A moment bootstrap for the attractive Hubbard model on the square tube at n = 7/8

Spin-½ electrons move on an infinite one-dimensional lattice with sites A, B, C and D in each cell. Each cell's bonds, with the far end's cell offset in brackets, are of two types:
  α (legs): A–A(1), B–B(1), C–C(1), D–D(1), with t = 1
  β (rungs): A–B, A–D, B–C, C–D, with t = 2
Each site has four bonds.

  H = −Σ_bonds t T_ij + Σ_sites U d_i,

with T_ij = Σ_σ (c†_iσ c_jσ + h.c.), n_i = n_i↑ + n_i↓ and d_i = n_i↑ n_i↓. Here U = −8. There are n = 7/8 electrons per site, or 7/2 per cell, and e is the ground-state energy per site. Which families of operators raise the lower bound on e most?

Bounds on e are rounded outwards (lower ones down, upper ones up). Gaps and percentages come from the rounded bounds.

For any operators O_a, the matrix ⟨O_a† O_b⟩ is positive semidefinite. The expectation values (moments) of a ground state averaged over the symmetries of H obey this. So the least energy of all symmetric moments that do, and that have the given density, is a lower bound, which a sum of squares certifies. Sites are named by position, so B1 is site B of cell 1. The equation of motion
  [c↑(A1), H] = −[c↑(A0) + c↑(A2)] − 8 n↓(A1) c↑(A1) − 2 [c↑(B1) + c↑(D1)]
suggests which O to try.

Positive density matrices on single bonds, kept throughout, give e ≥ −7.2840. At that optimum the amplitudes g = ⟨c†_i↑ c_j↑⟩ around a site have Σg² = 4 × 0.415² ≈ 0.689, above Pauli's limit ⟨n↑⟩(1 − ⟨n↑⟩) = 0.438 × 0.562 ≈ 0.246. Operators are taken from windows: those of radius 0 to 4, counted in bonds, around the sites A0 A1 hold 2, 8, 16, 24 and 32 sites. Taking as O every c_i and c†_i in the largest window gives −5.7900. That optimum has Σg² = 2 × 0.156² + 2 × 0.246² ≈ 0.170. The site is empty, spin up, spin down or doubly occupied with probabilities 0.5245, 0.0380, 0.0380 and 0.3995, for which Cauchy–Schwarz allows 0.0380(√0.5245 + √0.3995)² ≈ 0.070, so no state has these moments. Adding b_iσ = (2n_i,−σ − 1)c_iσ gives −4.9436. With windows of radius 0, 1, 2, 3 and 4 this bound is −7.2840, −5.2078, −4.9503, −4.9438 and −4.9436.

Upper bounds come from trial states. Uncorrelated sites, filled at random so as to minimize just the on-site terms, have energy −3.5. A BCS state (on-site pair amplitudes up to 0.38) gives e ≤ −4.5546. Matrix-product states of bond dimension 16, 40 and 100 give e ≤ −4.5803, −4.6536 and −4.6793. A gap is the distance from a lower bound to −4.6793, relative to the energy −3.5 + 4.6793 = 1.1793 gained over the uncorrelated sites.

Each round now tries every remaining family and keeps the best. One-site operators fill the window of radius 2, and the others that of radius 1, which has 9 bonds. Here a pair i, j is a bond; a triple i, j, k is any three connected sites; l is two bonds from i; ñ_i = n_i − 1; S is the spin. Adjoints and all spin components are included. The 4-site ρ is the density matrix of the sites A0 B0 A1 B1. A ground state also has ⟨[H, O]⟩ = 0, which is tried for number-conserving O of low degree whose equation needs no new moments. Trials above a size limit were skipped. Each entry is the rise of the rounded lower bound, in percent of the distance 0.2643 from −4.9436 to the upper bound, and 0 stands for anything under 0.05.
family | new moments at first | round 1 | round 2 | round 3 | round 4 | round 5 | round 6
{n_i, n_i², S_i, c†_i c_j} | 129 | 0 | 0.4 | 0 | 0.2 | 0.2 | 0
{c_i c_i, c_i c_j} | 48 | 0 | 0 | 0.2 | 0.3 | 0.2 | 0.2
ñ_i c_j | 130 | 12.2 | kept | kept | kept | kept | kept
S_i c_j | 152 | 8.7 | 6.4 | 1.9 | kept | kept | kept
c†_i c_j c_j | 130 | 6.1 | 28.2 | kept | kept | kept | kept
c†_i c_j c_k | 1262 | 2.7 | not tried | not tried | not tried | not tried | not tried
ñ_i ñ_j c_k | 791 | 0 | 3.9 | 0.4 | not tried | not tried | not tried
c_i c_j c_k | 215 | 0 | 0 | 0 | 0 | 0 | 0
ñ_i c_l | 206 | 11.3 | 9.5 | 1.6 | 1.6 | 1.3 | 1.3
4-site ρ | 275 | 0 | 1.0 | 1.7 | 1.9 | kept | kept
⟨[H, O]⟩ = 0 | 0 | no equations | no equations | no equations | 1.9 | 1.7 | kept
Once ñ_i c_j is in, the gain from c†_i c_j c_j grows from 6.1% to 28.2%. Once ñ_i c_j is in, the gain from ñ_i ñ_j c_k grows from 0% to 3.9%. Most of what ñ_i c_l offered in round 2 is also supplied by c†_i c_j c_j. Most of what S_i c_j offered in round 2 is also supplied by c†_i c_j c_j.

In the ladder each row adds to those above it. The last columns are some uncertified means at one optimum. Sums and limits use their unrounded values.
added | moments | largest matrix | seconds for this solve alone | lower bound | gap | d_i | T_ij on α | T_ij on β | S_i·S_j on α | S_i·S_j on β | Σg² | its Cauchy–Schwarz limit
bonds only | 18 | 4 | <0.1 | −7.2840 | 221% | 0.288 | 1.660 | 1.660 | −0.224 | −0.224 | 0.689 | 0.208
c_i | 42 | 32 | <0.1 | −5.7900 | 94% | 0.400 | 0.623 | 0.986 | −0.033 | −0.057 | 0.170 | 0.070
b_i | 90 | 64 | <0.1 | −4.9436 | 22% | 0.351 | 0.424 | 0.854 | −0.033 | −0.064 | 0.114 | 0.142
ñ_i c_j | 220 | 82 | 0.2 | −4.9114 | 20% | 0.348 | 0.413 | 0.855 | −0.032 | −0.059 | 0.113 | 0.146
c†_i c_j c_j | 385 | 100 | 0.5 | −4.8369 | 13% | 0.341 | 0.428 | 0.839 | −0.028 | −0.057 | 0.111 | 0.154
S_i c_j | 604 | 118 | 2 | −4.8318 | 13% | 0.341 | 0.431 | 0.836 | −0.014 | −0.048 | 0.111 | 0.155
4-site ρ | 819 | 118 | 2 | −4.8269 | 13% | 0.340 | 0.430 | 0.837 | −0.013 | −0.048 | 0.111 | 0.156
⟨[H, O]⟩ = 0 | 819 | 118 | 2 | −4.8223 | 12% | 0.334 | 0.439 | 0.856 | −0.014 | −0.052 | 0.116 | 0.163
ñ_i c_l | 1150 | 142 | 4 | −4.8188 | 12% | 0.334 | 0.443 | 0.853 | −0.014 | −0.051 | 0.116 | 0.164
A spin with four neighbours has Σ_j S_i·S_j ≥ −1.5. In the row 'c_i', a site holds a spin with probability 0.076, which allows −0.114, yet the sum is −0.181. The later rows respect this to 0.01.

From the bound −4.8188 after round 6, leaving out c_i costs 0.3811; b_i costs 0.2550; c†_i c_j c_j costs 0.0531; ñ_i c_j costs 0.0430; S_i c_j costs 0.0110; ⟨[H, O]⟩ = 0 costs 0.0047; 4-site ρ costs 0.0038; ñ_i c_l costs 0.0035.

The gap 0.1395 of the best bound splits among the terms of H by the difference of their uncertified means:
term | coefficient per site | mean in the bound | in the best trial state | part of the gap
d_i | −8 | 0.3337 | 0.3398 | −0.0488
T_ij on α bonds | −1 | 0.4425 | 0.3461 | 0.0964
T_ij on β bonds | −2 | 0.8534 | 0.8075 | 0.0918
These approximate parts add up to 0.1394.

Result: −4.8188 ≤ e ≤ −4.6793, a gap of 12%. The best mean-field energy found, −4.5546, is too high by 0.1247 to 0.2642.